A one-dimensional mixture of two Bose gases and two Fermi gases with contact repulsion

Spinless particles fill an infinite line, with ħ = 1, total density 1 and pair potentials λc δ(x − x′). We bound the ground-state energy per particle, E, at λ = 0.05, 0.2, 0.5 and 5.

Species | Density | Mass | c with A | c with B | c with C | c with D
A (boson) | 0.1 | 1 | 4 | 3 | 2 | 3
B (boson) | 0.2 | 1 | 3 | 5 | 1 | 1
C (fermion) | 0.5 | 1.25 | 2 | 1 | – | 3
D (fermion) | 0.2 | 5 | 3 | 1 | 3 | –

Bounds on E and e(γ) are rounded outwards (lower ones down, upper ones up). Gaps come from the printed numbers.

A Lieb–Liniger gas of density n, inverse mass μ and coupling g has the energy density μn³e(γ)/2, with γ = g/(μn). Here e rises from γ at weak coupling to π²/3, and is enclosed from its integral equation, at the unrounded γ. The lowest state of any symmetry is bosonic, so this is a lower bound for any set of species that share μ and g. Split H into such pieces, where the μ's of those that hold a species add to at most its 1/mass, and the g's of those that hold a pair to at most its λc. The pieces' energies add to a lower bound. Like fermions never meet, so their coupling counts as ∞.

λ | Piece | n | μ | g | γ | e(γ) ≥ | Energy
0.05 | ABCD | 1 | 0.022 | 0.05 | 2.27 | 1.141 | 0.01255
0.05 | ACD | 0.8 | 0.014 | 0.05 | 4.46 | 1.675 | 0.00600
0.05 | AB | 0.3 | 0.61 | 0.1 | 0.546 | 0.3941 | 0.00325
0.05 | CD | 0.7 | 0.01 | 0.05 | 7.14 | 2.058 | 0.00353
0.05 | B | 0.2 | 0.368 | 0.1 | 1.36 | 0.8032 | 0.00118
0.05 | C | 0.5 | 0.754 | ∞ | ∞ | 3.289 | 0.15499
0.05 | D | 0.2 | 0.154 | ∞ | ∞ | 3.289 | 0.00203
So E ≥ 0.1835. Unused coupling: AD 0.05.
0.2 | ABCD | 1 | 0.08 | 0.2 | 2.50 | 1.211 | 0.0484
0.2 | ACD | 0.8 | 0.054 | 0.2 | 4.63 | 1.705 | 0.0236
0.2 | AB | 0.3 | 0.63 | 0.4 | 2.12 | 1.090 | 0.0093
0.2 | CD | 0.7 | 0.041 | 0.2 | 6.97 | 2.038 | 0.0143
0.2 | B | 0.2 | 0.29 | 0.4 | 6.90 | 2.030 | 0.0024
0.2 | C | 0.5 | 0.625 | ∞ | ∞ | 3.289 | 0.1285
0.2 | D | 0.2 | 0.025 | ∞ | ∞ | 3.289 | 0.0003
So E ≥ 0.226. Unused coupling: AD 0.2.
0.5 | ABCD | 1 | 0.11 | 0.5 | 4.55 | 1.689 | 0.0929
0.5 | ACD | 0.8 | 0.064 | 0.5 | 9.77 | 2.293 | 0.0376
0.5 | AB | 0.3 | 0.77 | 1 | 4.33 | 1.649 | 0.0171
0.5 | CD | 0.7 | 0.026 | 0.5 | 27.5 | 2.860 | 0.0128
0.5 | B | 0.2 | 0.12 | 1 | 41.7 | 2.996 | 0.0014
0.5 | C | 0.5 | 0.6 | ∞ | ∞ | 3.289 | 0.1233
So E ≥ 0.285. Unused coupling: AD 0.5.
5 | ABCD | 1 | 0.2 | 2.1 | 10.5 | 2.344 | 0.234
5 | ABC | 0.8 | 0.49 | 2.9 | 7.40 | 2.085 | 0.262
5 | AB | 0.3 | 0.2 | 10 | 167 | 3.212 | 0.009
5 | AC | 0.6 | 0.11 | 5 | 75.8 | 3.122 | 0.037
5 | B | 0.2 | 0.11 | 10 | 455 | 3.261 | 0.001
So E ≥ 0.54. Unused coupling: AD 12.9, BD 2.9, CD 12.9.

From above, a group of species shares one Lieb–Liniger wavefunction, with μ averaged over its particles and g over its pairs. Groups that overlap are independent, and add the mean field λc n n′ for each two of their species. Separate domains divide the line; n is then the density inside one, and its energy is weighted by its share.

λ | Group | Domain (share) | n | μ | g | γ | e(γ) ≤ | Energy
0.05 | AB | 1 (1) | 0.3 | 1 | 0.2 | 0.667 | 0.4641 | 0.00627
0.05 | C | 1 (1) | 0.5 | 0.8 | ∞ | ∞ | 3.290 | 0.16450
0.05 | D | 1 (1) | 0.2 | 0.2 | ∞ | ∞ | 3.290 | 0.00263
Mean field adds 0.03000, so E ≤ 0.2034.
0.2 | AB | 1 (1) | 0.3 | 1 | 0.8 | 2.67 | 1.261 | 0.0170
0.2 | C | 1 (1) | 0.5 | 0.8 | ∞ | ∞ | 3.290 | 0.1645
0.2 | D | 1 (1) | 0.2 | 0.2 | ∞ | ∞ | 3.290 | 0.0026
Mean field adds 0.1200, so E ≤ 0.305.
0.5 | AB | 1 (0.81) | 10/27 | 1 | 2 | 5.40 | 1.833 | 0.0377
0.5 | C | 1 (0.81) | 50/81 | 0.8 | ∞ | ∞ | 3.290 | 0.2507
0.5 | D | 2 (0.19) | 20/19 | 0.2 | ∞ | ∞ | 3.290 | 0.0729
Mean field adds 0.1235, so E ≤ 0.485.
5 | AB | 1 (0.32) | 15/16 | 1 | 20 | 21.3 | 2.755 | 0.363
5 | C | 2 (0.54) | 25/27 | 0.8 | ∞ | ∞ | 3.290 | 0.564
5 | D | 3 (0.14) | 10/7 | 0.2 | ∞ | ∞ | 3.290 | 0.134
So E ≤ 1.07.

Method | λ = 0.05 | λ = 0.2 | λ = 0.5 | λ = 5
E ≥, pieces of one species (0.04 s per λ) | 0.1706 | 0.175 | 0.178 | 0.18
E ≥, pieces of up to two species (0.09 s) | 0.1791 | 0.208 | 0.245 | 0.38
E ≥, pieces of up to three species (0.2 s) | 0.1825 | 0.222 | 0.273 | 0.51
E ≥, pieces of up to four species (0.2 s) | 0.1835 | 0.226 | 0.285 | 0.54
E ≤, all independent | 0.2037 | 0.308 | 0.509 | 3.49
E ≤, one group | 1.2173 | 1.218 | 1.218 | 1.22
E ≤, all apart | 0.4915 | 0.648 | 0.793 | 1.08
E ≤, best grouping | 0.2034 | 0.305 | 0.485 | 1.07
best gap/upper bound | 9.8% | 26% | 41% | 50%